³⁰Al in the d5/2–s1/2–d3/2 shell model with a surface delta force, spin 2

³⁰Al is modelled as five protons and nine neutrons outside an inert ¹⁶O core, in the finite basis of the orbits 0d5/2, 1s1/2 and 0d3/2 at ε = 0, 0.9 and 5.1 MeV. They interact only through the surface delta force −4πA δ(Ω₁₂), with all radial integrals set to 1 and A = 0.7 MeV for pairs of isospin 0 and 1 MeV for isospin 1. Bound E, the lowest of the 3,312 levels with spin I = 2.

Bounds are rounded outwards (lower ones down, upper ones up). Gaps come from the printed numbers, and each set of other percentages is rounded to sum to 100%, counting any unlisted rest.

Diagonal elements of the interaction V, in MeV:
d5/2–d5/2, J = 0…5: −3.00, −1.14, −0.69, −0.64, −0.29, −1.00
d5/2–s1/2, J = 2, 3: −0.56, −1.40 (T = 0) and −1.20, 0 (T = 1)
d5/2–d3/2, J = 1…4: −2.52, −1.00, −0.52, −1.00 (T = 0) and 0, −0.34, 0, −1.14 (T = 1)
s1/2–s1/2, J = 0, 1: −1.00, −0.70
s1/2–d3/2, J = 1, 2: −1.40, −0.84 (T = 0) and 0, −0.80 (T = 1)
d3/2–d3/2, J = 0…3: −2.00, −0.84, −0.40, −0.84
Between J = 0 pairs in d5/2, s1/2, d3/2, V ≈ [−3.00, −1.73, −2.45; −1.73, −1.00, −1.41; −2.45, −1.41, −2.00].

Average over all determinants of protons (d5/2)⁵, neutrons (d5/2)⁶ (s1/2)² (d3/2)¹. Pair counts times means of the unrounded V, isospin 0 then 1, are 17.5·(−0.9000) + 37.5·(−0.6000) for d5/2–d5/2, 5·(−1.0500) + 17·(−0.5000) for d5/2–s1/2, 2.5·(−1.0500) + 8.5·(−0.5000) for d5/2–d3/2, 1·(−1.0000) for s1/2–s1/2 and 2·(−0.5000) for s1/2–d3/2. With Σε = 6.9, this centroid, taken without regard to spin, is −53.98.

H is the sum over 91 pairs of V + (ε₁ + ε₂)/13, whose lowest eigenvalues, with their (J, T), are at least −5.736 (0, 1), −3.927 (1, 0), −3.186 (2, 1) and −2.302 (3, 0). So E ≥ 91·(−5.736) ≥ −521.98. By Yang's bound one pair state holds at most 14·12/(2·24) = 7/2 pairs, so filling the multiplets gives E ≥ (21/2)·(−5.736) + (21/2)·(−3.927) + (105/2)·(−3.186) + (35/2)·(−2.302) ≥ −309.02.

Minimizing ⟨H⟩ over two-body density matrices that obey necessary conditions gives a lower bound. Coupled to good angular momentum, the matrix has 63 entries, with ⟨I²⟩ = 6 (which fixes the spin only on average) and ⟨T²⟩ ≥ 6. D, Q and G require ⟨O†O⟩ ≥ 0 for O = aa, a†a† and a†a, and T1 and T2 require ⟨O†O + OO†⟩ ≥ 0 for a†a†a† and a†a†a, in blocks labelled by the rank and isospin of O. Where a row's optimum clearly violates a block not yet imposed, one is named. The last row gives up isospin averaging, to fix exactly Z = 5 valence protons.
conditions | blocks, largest size | E ≥ | gap | violated eigenvalue | time
D | 10, 5 | −330.54 | 4727% | G(1, 0): −10 | 20 ms
DQ | 20, 5 | −181.71 | 2129% | G(1, 0): −3.7 | 30 ms
DG | 22, 8 | −73.58 | 242% | Q(3, 0): −0.21 | 40 ms
DQG | 32, 8 | −71.97 | 214% | T2(1/2, 1/2): −0.20 | 50 ms
+T1 | 45, 22 | −70.78 | 193% | T2(3/2, 1/2): −0.13 | 0.1 s
+T2 | 60, 66 | −67.06 | 128% | – | 0.9 s
+sharp Z | 64, 130 | −63.86 | 72% | – | 15 s
From above, diagonalization (17,411 states, 3 s) gives −59.71. So −63.86 ≤ E ≤ −59.71 MeV, with the lower bound from the +sharp Z row, whose own certificate isn't printed. Gaps to that upper bound are shares of 5.73 MeV, the trial state's gain below the centroid.

In the trial state, the DQG certificate's squares make up its gap of 12.26 MeV (G 85%, Q 13%, D 2%). Of its 12 G blocks, these matter most. Listed, from unrounded values, are the lowest eigenvalue at the DQ optimum, the MeV lost if the block is dropped, its squares' value in the trial state, and the main transitions in its leading square.
block | eigenvalue | loss | value | transitions
(1, 0) | −3.70 | 20 | 1.11 | 54% d3/2→d5/2, 20% d3/2→d3/2, 10% d5/2→d3/2
(3, 0) | −2.93 | 6.1 | 2.35 | 29% d5/2→d5/2, 25% s1/2→d5/2, 24% d5/2→s1/2
(2, 0) | −3.29 | 3.4 | 1.27 | 42% d3/2→d5/2, 20% d3/2→s1/2, 11% s1/2→d3/2
(1, 1) | −1.43 | 3.2 | 2.55 | 43% d3/2→d5/2, 23% d5/2→d5/2, 14% d5/2→d3/2
(2, 1) | −0.80 | 2.8 | 2.12 | 34% s1/2→d5/2, 29% d3/2→s1/2, 15% d3/2→d5/2
(4, 0) | −1.54 | 0.17 | 0.34 | 72% d3/2→d5/2, 28% d5/2→d3/2
(3, 1) | −0.69 | 0.10 | 0.72 | 31% d5/2→d5/2, 30% s1/2→d5/2, 26% d5/2→s1/2

The orbits' occupations (uncertified), and the number of pairs in the fullest J = 0 isotriplet:
optimum | d5/2 | s1/2 | d3/2 | pairs
DQ | 7.31 | 2.15 | 4.54 | 28.95
DQG | 8.15 | 2.63 | 3.22 | 3.84
+T1 | 8.34 | 2.71 | 2.95 | 3.68
+T2 | 9.28 | 2.71 | 2.01 | 2.87
diagonalization | 9.76 | 2.53 | 1.71 | 2.35

With ⟨H⟩ ≤ −59.7 (just above the upper bound) added, the last rung proves that the lowest state has, on average, 7.27 to 10.75 nucleons in d5/2, 1.05 to 3.93 in s1/2 and 1.04 to 3.96 in d3/2. So d5/2 holds at least 0.25 fewer than the 11 of simple filling.